Effective mass along ∇y from the ground state's density, in a centred rectangular lattice with plane group cm

In the infinite continuum, H = −∇² + (∇²√ρ)/√ρ has ground state √ρ, where

ρ = 1 − 0.6 C₁ − 0.25 C₂
C₁ = cos x sin y
C₂ = sin 2y

The coordinates are the phases of the reciprocal basis vectors, in which ∇² = ∂x² + 1.5∂y². For small k along ∇y the lowest band is φ|k|². Bound φ = m/m*, which is also a mean-field condensate's superfluid fraction at this density.

Bounds are rounded outwards (lower ones down, upper ones up). Percentages come from the printed numbers.

For periodic u, the state √ρ exp(iκ(y + u)) has energy κ²J, where J = ⟨ρ|∇(y + u)|²⟩ is a mean over the cell. The best u is exact to order κ², so φ = min J/1.5. Subdividing the cell proves 0.26 ≤ ρ ≤ 1.74, so φ ≥ 0.26. By Cauchy–Schwarz, any conserved current also gives a lower bound. A uniform one gives φ ≥ 1/⟨1/ρ⟩ ≥ 0.84, and straight streamlines (Leggett) the mean of each line's harmonic mean, φ ≥ 0.85. At fixed y, ρ averages to 1 − 0.25 sin 2y, so the best u(y) gives the harmonic mean of that, φ ≤ 0.969.

Any u has a residual r = ∇·ρ∇(y + u), and correcting it would lower J by exactly ⟨r (−∇·ρ∇)⁻¹ r⟩. Replacing ρ there by its extremes puts the minimum between J − R/0.26 and J − R/1.74, where R = ⟨r (−∇²)⁻¹ r⟩. These seven waves are needed, with −∇²f = tf:

wave | t | mean square
f₁ = cos x cos y | 2.5 | 1/4
f₂ = cos 2y | 6 | 1/2
f₃ = cos x sin y | 2.5 | 1/4
f₄ = sin 2y | 6 | 1/2
f₅ = cos 2x sin 2y | 10 | 1/4
f₆ = cos x sin 3y | 14.5 | 1/4
f₇ = sin 4y | 24 | 1/2

∇y·∇C₁ = 1.5 f₁ and ∇y·∇C₂ = 3 f₂. So u = 0 has r = −0.9 f₁ − 0.75 f₂ and R = 0.9²×(1/4)/2.5 + 0.75²×(1/2)/6 ≈ 0.12788, giving 0.672 ≤ φ ≤ 0.952, which gains nothing from below. Next vary u in f₁ and f₂.

−∇·(C₁∇f₁) = (3/4) f₄ + (5/4) f₅
−∇·(C₂∇f₁) = −(1/4) f₃ + (11/4) f₆
−∇·(C₁∇f₂) = −(3/2) f₃ + (9/2) f₆
−∇·(C₂∇f₂) = 6 f₇

With coefficients c₁ and c₂, J = 1.5 + 0.45 c₁ + 0.75 c₂ + 0.625 c₁² + 3 c₂². Near its minimum, u = −0.36 f₁ − 0.12 f₂ has J ≈ 1.3722 and
r = −0.03 f₂ + 0.1305 f₃ − 0.162 f₄ − 0.27 f₅ − 0.5715 f₆ − 0.18 f₇.
Then R ≈ 0.0121 (its largest parts being 47% from f₆, 18% from f₄ and 15% from f₅), so 0.883 ≤ φ ≤ 0.911. The best u has the symmetry of ∇y·∇ρ, and all such waves up to a cutoff give:

symmetrized waves in u | J/1.5 ≤ | φ ≥ | φ ≤ | width/(1 − φ) | time
5 with t ≤ 6 | 0.912 | 0.888 | 0.909 | 22% | 0.8 ms
14 with t ≤ 22 | 0.9058 | 0.9007 | 0.9051 | 4.6% | 5 ms
33 with t ≤ 46.5 | 0.90408 | 0.90375 | 0.90403 | 0.29% | 0.8 ms
75 with t ≤ 112 | 0.9039567 | 0.9039496 | 0.9039557 | 0.0064% | 1 ms
167 with t ≤ 250 | 0.90395401 | 0.90395395 | 0.90395400 | 5.2×10⁻⁵% | 7 ms

So 1.10625098 ≤ m*/m ≤ 1.10625105. Second order in ρ − 1 gives 1 − 0.12788/1.5, which is provably too high, by about 11% of 1 − φ. Along ∇x, φ lies in [0.9616, 0.9617], so that direction is lighter.

Changing the modulation gives:

ρ | second order | certified φ
1 − 0.3 C₁ − 0.125 C₂ | 0.9787 | [0.9781, 0.9782]
1 − 0.25 C₂ | 0.9688 | [0.9682, 0.9683]
1 − 0.6 C₁ | 0.9460 | [0.9429, 0.9430]